The binding threshold of a Hulthén potential with exponential terms

(a) A particle in three dimensions has H = −∇² + V with V = gP and P = −1/(e^r − 1) + e^(−r) (ħ²/2m = 1). Enclose the coupling g* > 0 above which it has a negative level.
(b) As in (a), with P = −1/(e^r − 1) + 3e^(−r).

Bounds are rounded outwards (lower ones down, upper ones up). Gaps and percentages come from the rounded numbers as printed.

(a) A lowest bound state would be nodeless, and so lie among s states. On u = rψ, with u(0) = 0, H acts as −u″ + Vu. Put z = 1 − e^(−r) ∈ (0, 1), so that z′ = 1 − z and P = −1/z + 2 − z. For real W(r), integrating ‖u′ + Wu‖² by parts gives H = A†A + U, with A = d/dr + W and U = V + W′ − W² (it is enough to treat u that vanish near r = 0). As A†A ≥ 0, H ≥ inf U, and a number lies under U if the difference can be written with no negative term. If U ≥ 0 at some g, nothing binds there or at any smaller g.

At g = 3/2, W = 2/3 − 2/(3z) has
  W′ = 2/(3z²) − 2/(3z) and W² = 4/(9z²) − 8/(9z) + 4/9
  z²U = 2/9 − 23z/18 + 23z²/9 − 3z³/2 = (1 − z)[(3/2)(z − 19/54)² + 71/1944] ≥ 0
so g* ≥ 3/2.

At g = 7/3, W = −1/z + 7/4 − 3z/4 has
  W′ = 1/z² − 1/z − 3/4 + 3z/4 and W² = 1/z² − 7/(2z) + 73/16 − 21z/8 + 9z²/16
  zU = 1/6 − 31z/48 + 25z²/24 − 9z³/16 = (1 − z)[(9/16)(z − 23/54)² + 335/5184] ≥ 0
so g* ≥ 7/3.

At g = 5/2, W = −1/z + 7/4 − 5z/8 − z²/8 has
  W′ = 1/z² − 1/z − 5/8 + 3z/8 + z²/4 and W² = 1/z² − 7/(2z) + 69/16 − 31z/16 − 3z²/64 + 5z³/32 + z⁴/64
  U = 1/16 − 3z/16 + 19z²/64 − 5z³/32 − z⁴/64 = (1 − z)[(1/16)(z − 1)² + 7z²/64 + z³/64] ≥ 0
so g* ≥ 5/2.

Take u = (1 − 2z/5)φ with φ = z e^(−r/10). Averaging over the normalized φ², ⟨zⁿ⁺¹⟩/⟨zⁿ⟩ = 5(n + 3)/(5n + 16), so ⟨1/z²⟩ = 33/25, ⟨1/z⟩ = 11/10, ⟨z⟩ = 15/16, ⟨z²⟩ = 25/28 and ⟨z³⟩ = 625/728. Then
  kinetic = ⟨1/z² − 19/(5z) + 529/100 − 399z/125 + 441z²/625⟩ = 33/25 − 209/50 + 529/100 − 1197/400 + 63/100 = 27/400
  potential/g = ⟨−1/z + 14/5 − 69z/25 + 28z²/25 − 4z³/25⟩ = −11/10 + 14/5 − 207/80 + 1 − 25/182 = −181/7280
so it binds once g > (27/400)/(181/7280) = 2457/905, and g* ≤ 2457/905 < 2.715.

So 2.500 ≤ g* ≤ 2.715, a gap of 8.3% of g* itself. Numerically (uncertified) g* ≈ 2.5913. On the same scale the lower bounds 1.500, 2.333 and 2.500 miss it by 42%, 10% and 3.5%, and the upper by 4.8%.

(b) Put z = 1 − e^(−r) ∈ (0, 1), so that z′ = 1 − z and P = −1/z + 4 − 3z.

At g = 10, W = −1/z + 6 − 5z has
  W′ = 1/z² − 1/z − 5 + 5z and W² = 1/z² − 12/z + 46 − 60z + 25z²
  zU = 1 − 11z + 35z² − 25z³ = 25(1 − z)(z − 1/5)² ≥ 0
so g* ≥ 10.

At g = 21/2, W = −1/z + 23/4 − 7z/4 − 3z² has
  W′ = 1/z² − 1/z − 7/4 − 17z/4 + 6z² and W² = 1/z² − 23/(2z) + 585/16 − 113z/8 − 503z²/16 + 21z³/2 + 9z⁴
  U = 59/16 − 173z/8 + 599z²/16 − 21z³/2 − 9z⁴ = (1 − z)[9z(z − 1/3)² + (51/2)(z − 101/272)² + 1493/8704] ≥ 0
so g* ≥ 21/2.

Take u = (1 − z)φ with φ = z e^(−3r). Averaging over the normalized φ², ⟨zⁿ⁺¹⟩/⟨zⁿ⟩ = (n + 3)/(n + 9), so ⟨1/z²⟩ = 28, ⟨1/z⟩ = 4, ⟨z⟩ = 1/3, ⟨z²⟩ = 2/15 and ⟨z³⟩ = 2/33. Then
  kinetic = ⟨1/z² − 12/z + 46 − 60z + 25z²⟩ = 28 − 48 + 46 − 20 + 10/3 = 28/3
  potential/g = ⟨−1/z + 6 − 12z + 10z² − 3z³⟩ = −4 + 6 − 4 + 4/3 − 2/11 = −28/33
so it binds once g > (28/3)/(28/33) = 11, and g* ≤ 11.

So 10.50 ≤ g* ≤ 11.00, a gap of 4.6% of g* itself. Numerically (uncertified) g* ≈ 10.892. On the same scale the lower bounds 10.00 and 10.50 miss it by 8.2% and 3.6%, and the upper by 0.99%.